Closed-walk bounds for the Γ-matrix Kitaev model on a bond-depleted simple cubic lattice, K = (2, 2, 2, 3)

Spins 3/2, each with five anticommuting Hermitian matrices Γ that square to 1, sit on an infinite simple cubic lattice with 1/4 of its bonds removed. Its 3D cell has eight sites (A1 to A4, B1 to B4), and B3(1,0,0) is B3 shifted by (1,0,0) cells. Each cell's 18 bonds form four symmetry classes:
class 1, K₁ = 2: A1–B3(1,0,0), A2–B2, A3–B1(−1,0,0), A4–B4 (making dimers)
class 2, K₂ = 2: A1–B3, A1–B3(1,1,0), A2–B2(−1,0,0), A2–B2(0,1,0), A3–B1, A3–B1(−1,−1,0), A4–B4(1,0,0), A4–B4(0,−1,0) (making chains)
class 3, K₃ = 2: A1–B1, A2–B4, A3–B3, A4–B2 (making dimers)
class 4, K₄ = 3: A1–A2, A3–A4(−1,0,1) (making dimers)
A site uses a different Γ for each of its bonds in H = Σ K ΓᵢΓⱼ. Bound the ground-state energy per site, e, without assuming a flux sector.

Bounds are rounded outwards (lower ones down, upper ones up), and any percentage after “over” down. Gaps come from the printed bounds.

Kitaev's mapping turns H into free Majorana fermions with conserved bond signs uᵢⱼ = −uⱼᵢ = ±1. For the best signs, e = −⟨|ε|⟩/2, averaged over the eigenvalues ε of Mᵢⱼ = iKuᵢⱼ. Row sums show |ε| ≤ 11. The moments μₙ = ⟨εⁿ⟩ count closed walks, and odd loops cancel against their reverses. Let w₁, w₂, w₃, w₄, w₅, w₆, w₇ be the mean product of iu around these loops, from −1 (π flux) to 1:
w₁: A1–B1–A3–B3, four squares a cell
w₂: A2–B2–A4–B4, two squares a cell
w₃: A1–A2–B2–A2(1,0,0)–A1(1,0,0)–B3(1,0,0), four hexagons a cell
w₄: A1–B3–A3–B1–A3(1,0,0)–B3(1,0,0), eight hexagons a cell
w₅: A1–A2–B2(0,1,0)–A2(1,1,0)–A1(1,1,0)–B3(1,1,0), two hexagons a cell
w₆: A1–B3–A3–B1–A3(1,1,0)–B3(1,1,0), four hexagons a cell
w₇: A3–B1–A3(1,1,0)–B1(0,1,0)–A3(0,1,0)–B1(−1,0,0), four hexagons a cell
With ΣK² = 25 at A1 and 16 at B1,
  μ₂ = 41/2
  μ₄ = 1553/2 + 64w₁ + 32w₂
  μ₆ = 69305/2 + 6336w₁ + 3168w₂ + 864w₃ + 768w₄ + 432w₅ + 384w₆ + 384w₇
  μ₈ = 3360545/2 + 491904w₁ + 245952w₂ + 112896w₃ + 105472w₄ + 56448w₅ + 52736w₆ + 50688w₇ + 98304v
where −1 ≤ v ≤ 1 averages the 132 further loops a cell that 8 steps can trace.

Cauchy–Schwarz gives e ≥ −√μ₂/2 ≥ −2.2639. An even polynomial that touches t = |ε| from above at 3 and 7 uses more:
  53361 + 9223t² − 137t⁴ + t⁶ − 42000t = (t − 3)²(t − 7)²(121 + 20t + t²) ≥ 0.
Averaging gives 42000⟨|ε|⟩ ≤ 341409/2 − 2432w₁ − 1216w₂ + 864w₃ + 768w₄ + 432w₅ + 384w₆ + 384w₇, which is at most 354369/2, at w₁ = −1, w₂ = −1, w₃ = 1, w₄ = 1, w₅ = 1, w₆ = 1 and w₇ = 1. So e ≥ −118123/56000 > −2.1094.

For a trial sector, take u = 1 along each bond as listed, but −1 on A1–B3(1,0,0), A2–B2, A3–B1, A3–B1(−1,−1,0), A4–B4(1,0,0) and A4–B4(0,−1,0), repeated in every cell. Then w₁ = −1, w₂ = −1, w₃ = 1, w₄ = 1, w₅ = 1, w₆ = 1 and w₇ = 1, and this sector has μ₄ = 1361/2 and μ₆ = 55961/2. Hölder's inequality gives e ≤ −√(μ₂³/μ₄)/2 ≤ −1.7790, and polynomials under |ε| of degree 8 and 32 give −1.9568 and −2.0615. An uncertified band sum is −2.0635.

Any even polynomial above |ε| on [0, 11] bounds e from below once every loop is given its worst flux. A linear program picks one of each degree, and Sturm's theorem checks it. The last two columns describe the uncertified optimum, and like the gap they use the loop relations.
degree | loop types | e ≥ | with loop relations | relative gap to −2.0615 | touches at t | w₁, w₂, w₃, w₄
2 | 0 | −2.2639 | −2.2639 | 9.8% | 4.5 | –
4 | 2 | −2.2011 | −2.2011 | 6.8% | 4.2, 11.0 | −1, −1
6 | 7 | −2.1074 | −2.1074 | 2.2% | 3.1, 6.7 | −1, −1, 1, 1
8 | 29 | −2.1072 | −2.0987 | 1.8% | 2.9, 6.4, 11.0 | −1, −1, 1, 1
10 | 141 | −2.1072 | −2.0751 | 0.66% | 2.2, 5.1, 7.4 | −1, −1, 1, 1
The 2734 loop relations at degree 10 are among the linear inequalities that follow when two loops' signs fix that of a third.

The best lower bound is the table's entry for degree 10 with loop relations, from a separate polynomial that isn't printed. So −2.0751 ≤ e ≤ −2.0615. At degree 10 with the loop relations, w₁ ≥ −0.69 would force e ≥ −2.0609, so over 84% of those squares have π flux; and w₂ ≥ −0.54 would force e ≥ −2.0611, so over 77% of those squares have π flux. The 0.0136 between the bounds is too wide for this energy argument to fix the sign of w₃. Only w₁, w₂ and w₃ were tested in this way.